When does the finite-range well r⁴(1 − r) first bind in two dimensions, |m| = 1? Pointwise and averaged bounds

Take H = −∇² − g v(r) (ħ = 1, mass ½) in the continuum in two dimensions, with v(r) = r⁴(1 − r) for r < 1 and v = 0 beyond. Bound states with |m| = 1 appear at g = g₁, g₂, …. Write the radial function at zero energy as r f, and bound g₁ by iterating from f₀ = 1 − 2r/3. Compare the start 1 − r⁴/3, and the case of |m| = 2.

Bounds are rounded outwards (lower ones down, upper ones up), and Temple's parameter ρ is rounded down. Errors and gaps come from the printed numbers.

Let h = Gf be the bounded solution of −h″ − 3h′/r = v f on r ≤ 1 with h′(1) = −2h(1), which joins on to the radial function 1/r outside. G has a positive kernel and eigenvalues 1/gⱼ, so g₁ lies between the extremes of f/Gf for any positive f (Collatz–Wielandt). Put fₙ₊₁ = Gfₙ.

v f₀ = r⁴ − 5r⁵/3 + 2r⁶/3
f₁ = 1/168 − r⁶/48 + 5r⁷/189 − r⁸/120
f₀/f₁ has an interior minimum just above 100.5 at r ≈ 0.82, and has its maximum 1/(1/168) = 168 at r = 0.
v f₁ = r⁴/168 − r⁵/168 − r¹⁰/48 + 143r¹¹/3024 − 263r¹²/7560 + r¹³/120
f₂ = 241/4233600 − r⁶/8064 + r⁷/10584 + r¹²/8064 − 11r¹³/45360 + 263r¹⁴/1693440 − r¹⁵/30600
f₁/f₂ has an interior minimum just above 102.78 at r ≈ 0.98, and has its maximum (1/168)/(241/4233600) = 25200/241 ≈ 104.56 at r = 0. Then f₃ is found in the same way, but not written out.

G is symmetric, so aᵢ₊ⱼ = ∫₀¹ r³ v fᵢ fⱼ dr depends only on i + j, and each aₖ/aₖ₊₁ is a Rayleigh quotient above g₁.
a₀ = 1/8 − 7/27 + 8/45 − 4/99 = 37/11880 ≈ 0.003114478
a₁ = 1/1344 − 5/4536 + 1/2520 − 1/672 + 37/9072 − 47/11340 + 143/77112 − 1/3240 = 31/1028160 ≈ 0.00003015095, a₀/a₁ = 35224/341 ≈ 103.2962
a₂ ≈ 2.924024×10⁻⁷, a₁/a₂ ≈ 103.1146
a₃ ≈ 2.836102×10⁻⁹, a₂/a₃ ≈ 103.1001
a₄ ≈ 2.750860×10⁻¹¹, a₃/a₄ ≈ 103.0987

Temple's inequality needs a number ρ ≤ g₂. Here Tr G = ∫₀¹ r v dr/2 = 1/84 ≈ 0.011905, so g₁ ≤ a₁/a₂ ≤ 103.2 gives g₂ ≥ 1/(1/84 − 1/103.2) ≥ 451. With ρ = 451, g₁ ≥ (ρaₖ₊₁ − aₖ)/(ρaₖ₊₂ − aₖ₊₁) if the numerator is positive, and k = 0 gives about 0.0104836/0.000101723. The row for fₙ gives the extremes of fₙ₋₁/fₙ, and then Temple's lower and Rayleigh's upper bound from the unrounded moments up to a₂ₙ, each pair with its relative gap.

iterate | least ratio | greatest | gap/g₁ | Temple | Rayleigh | gap/g₁
f₁ | 100.5 | 168 | 65% | 103.060 | 103.115 | 0.053%
f₂ | 102.78 | 104.6 | 1.8% | 103.09831 | 103.09873 | 0.00041%
f₃ | 103.056 | 103.22 | 0.16% | 103.0985660 | 103.0985706 | 4.5×10⁻⁶%

A validated node count gives 103.0985686 < g₁ < 103.0985688, and g₂ ≈ 951.7. Measured from the middle of that interval, the last step divided the least ratio's error by 7.5 and Rayleigh's by 85. Knowing g₂ ≥ 951 would raise Temple's bound at f₂ to 103.0985608, and cut its error from 0.00025% to 7.7×10⁻⁶%.

Starting instead from f₀ = 1 − r⁴/3:
v f₀ = r⁴ − r⁵ − r⁸/3 + r⁹/3
f₁ = 4/385 − r⁶/48 + r⁷/63 + r¹⁰/360 − r¹¹/429
f₀/f₁ has an interior minimum just above 95.9 at r ≈ 0.42, and has its maximum (2/3)/(11/1872) = 1248/11 ≈ 113.45 at r = 1.
v f₁ = 4r⁴/385 − 4r⁵/385 − r¹⁰/48 + 37r¹¹/1008 − r¹²/63 + r¹⁴/360 − 263r¹⁵/51480 + r¹⁶/429
f₂ = 7621/74850048 − r⁶/4620 + 4r⁷/24255 + r¹²/8064 − 37r¹³/196560 + r¹⁴/14112 − r¹⁶/103680 + 263r¹⁷/16628040 − r¹⁸/154440
f₁/f₂ has its minimum (4/385)/(7621/74850048) = 42771456/419155 ≈ 102.04 at r = 0, and has its maximum (11/1872)/(2537/44815680) = 263340/2537 ≈ 103.80 at r = 1.
a₀ = 1/8 − 1/9 − 1/18 + 2/39 + 1/144 − 1/153 = 319/31824 ≈ 0.01002388
a₁ = 54979/566918352 ≈ 0.00009697869, a₀/a₁ = 96606279/934643 ≈ 103.3617
a₂ ≈ 9.404027×10⁻⁷, a₁/a₂ ≈ 103.1246
So a₁/a₂ gives g₁ ≤ 103.125, an error of 0.026% instead of 0.016%, and f₁/f₂ lies between 102.0 and 103.80, a gap of 1.7% instead of 1.8%.

For |m| = 2, the radial function is r²f, −h″ − 5h′/r = v f with h′(1) = −4h(1), and aᵢ₊ⱼ = ∫₀¹ r⁵ v fᵢ fⱼ dr. From f₀ = 1 − 4r/5:
v f₀ = r⁴ − 9r⁵/5 + 4r⁶/5
f₁ = 1/420 − r⁶/60 + 9r⁷/385 − r⁸/120
f₀/f₁ has an interior minimum just above 235.1 at r ≈ 0.74, and has its maximum 1/(1/420) = 420 at r = 0.
v f₁ = r⁴/420 − r⁵/420 − r¹⁰/60 + 37r¹¹/924 − 293r¹²/9240 + r¹³/120
f₂ = 487/50450400 − r⁶/25200 + r⁷/32340 + r¹²/11520 − 37r¹³/204204 + 293r¹⁴/2328480 − r¹⁵/34200
f₁/f₂ has an interior minimum just above 242.42 at r ≈ 0.72, and has its maximum (1/420)/(487/50450400) = 120120/487 ≈ 246.65 at r = 0.
a₀ = 1/10 − 13/55 + 14/75 − 16/325 = 23/21450 ≈ 0.001072261
a₁ = 1/4200 − 3/7700 + 1/6300 − 1/960 + 411/130900 − 589/166320 + 519/292600 − 1/3000 = 3379/767448000 ≈ 4.402904×10⁻⁶, a₀/a₁ = 10697760/43927 ≈ 243.5350
a₂ ≈ 1.8103146×10⁻⁸, a₁/a₂ ≈ 243.2121
a₃ ≈ 7.4440970×10⁻¹¹, a₂/a₃ ≈ 243.1879
a₄ ≈ 3.0610713×10⁻¹³, a₃/a₄ ≈ 243.1860
Tr G = 1/168 ≈ 0.0059524 and g₁ ≤ a₁/a₂ ≤ 243.3 allow ρ = 542. Temple's quotient at f₂ is about (2.224386×10⁻⁸)/(9.146909×10⁻¹¹), so the moments give 243.1844 ≤ g₁ ≤ 243.18601, while f₁/f₂ lies between 242.42 and 246.7. These gaps are 0.00066% and 1.8% of the node count's g₁ ≈ 243.186.